One hole at infinite repulsion on a graph of seven sites and eight bonds

Six electrons, at most one to a site, move with the hopping T for each spin, whose one-particle matrix is also called T. For this Hamiltonian H, enclose the lowest eigenvalue E₀, and compare it with the fully polarized states, for
  (a) T = (c₁†c₂ + c₂†c₃ + 3c₂†c₄ + 3c₂†c₅ + c₄†c₆ + 3c₄†c₇ + c₅†c₆ + 3c₅†c₇ + h.c.)
  (b) T = (2c₁†c₂ + 2c₂†c₃ + 3c₂†c₄ + 3c₂†c₅ + c₄†c₆ + c₄†c₇ + c₅†c₆ + c₅†c₇ + h.c.)
  (c) T = (2c₁†c₂ + 2c₂†c₃ + 3c₂†c₄ + 3c₂†c₅ + 2c₄†c₆ + 3c₄†c₇ + 3c₅†c₆ + 2c₅†c₇ + h.c.)
  (d) T = (2c₁†c₂ + 2c₂†c₃ + c₂†c₄ + 2c₂†c₅ + c₄†c₆ + c₄†c₇ + 3c₅†c₆ + 3c₅†c₇ + h.c.)

Bounds are rounded outwards (lower ones down, upper ones up). Percentages come from the rounded numbers as printed.

(a) Split a state by the hole's site. Each hop maps one part unitarily onto another, so by Cauchy–Schwarz the energy is at least that of one particle whose amplitudes are the parts' norms, with every hopping negative (Nagaoka). For a positive vector, the least ratio of image to vector bounds that matrix from below. The negative hoppings map (4, 23, 4, 22, 22, 7, 21) to (−23, −140, −23, −139, −139, −44, −132), so E₀ ≥ −139/22 ≥ −6.3182.

Among polarized electrons the hole moves with −T. Here −T already has only negative hoppings, so a polarized state is a ground state. The amplitudes (1, 6, 1, 6, 6, 2, 6) go to (−6, −38, −6, −38, −38, −12, −36), and ⟨H⟩ = −936/150 = −6.24.

Hence −6.3182 ≤ E₀ ≤ −6.24, a gap of 1.3% of the trial energy's depth below the spectrum's mean (at 0). Numerically (uncertified) E₀ ≈ −6.2429, so the lower bound has 96% of the slack.

(b) The negative hoppings map (10, 25, 10, 16, 16, 6, 6) to (−50, −136, −50, −87, −87, −32, −32), so E₀ ≥ −5.44.

Here −T already has only negative hoppings, so a polarized state is a ground state. The amplitudes (3, 8, 3, 5, 5, 2, 2) go to (−16, −42, −16, −28, −28, −10, −10), and ⟨H⟩ = −752/140 = −188/35 ≤ −5.3714.

Hence −5.44 ≤ E₀ ≤ −5.3714, a gap of 1.3% of the trial energy's depth below the spectrum's mean (at 0). Numerically E₀ ≈ −5.3752, so the lower bound has 94% of the slack.

(c) The negative hoppings map (5, 16, 5, 15, 15, 11, 11) to (−32, −110, −32, −103, −103, −75, −75), so E₀ ≥ −55/8 = −6.875.

Here −T already has only negative hoppings, so a polarized state is a ground state. The amplitudes (2, 7, 2, 7, 7, 5, 5) go to (−14, −50, −14, −46, −46, −35, −35), and ⟨H⟩ = −1400/205 = −280/41 ≤ −6.8292.

Hence −6.875 ≤ E₀ ≤ −6.8292, a gap of 0.67% of the trial energy's depth below the spectrum's mean (at 0). Numerically E₀ ≈ −6.8351, so the lower bound has 87% of the slack.

(d) The negative hoppings map (5, 13, 5, 8, 20, 13, 13) to (−26, −68, −26, −39, −104, −68, −68), so E₀ ≥ −68/13 ≥ −5.2308.

Here −T already has only negative hoppings, so a polarized state is a ground state. The amplitudes (2, 5, 2, 3, 8, 5, 5) go to (−10, −27, −10, −15, −40, −27, −27), and ⟨H⟩ = −810/156 = −135/26 ≤ −5.1923.

Hence −5.2308 ≤ E₀ ≤ −5.1923, a gap of 0.74% of the trial energy's depth below the spectrum's mean (at 0). Numerically E₀ ≈ −5.1962, so the lower bound has 90% of the slack.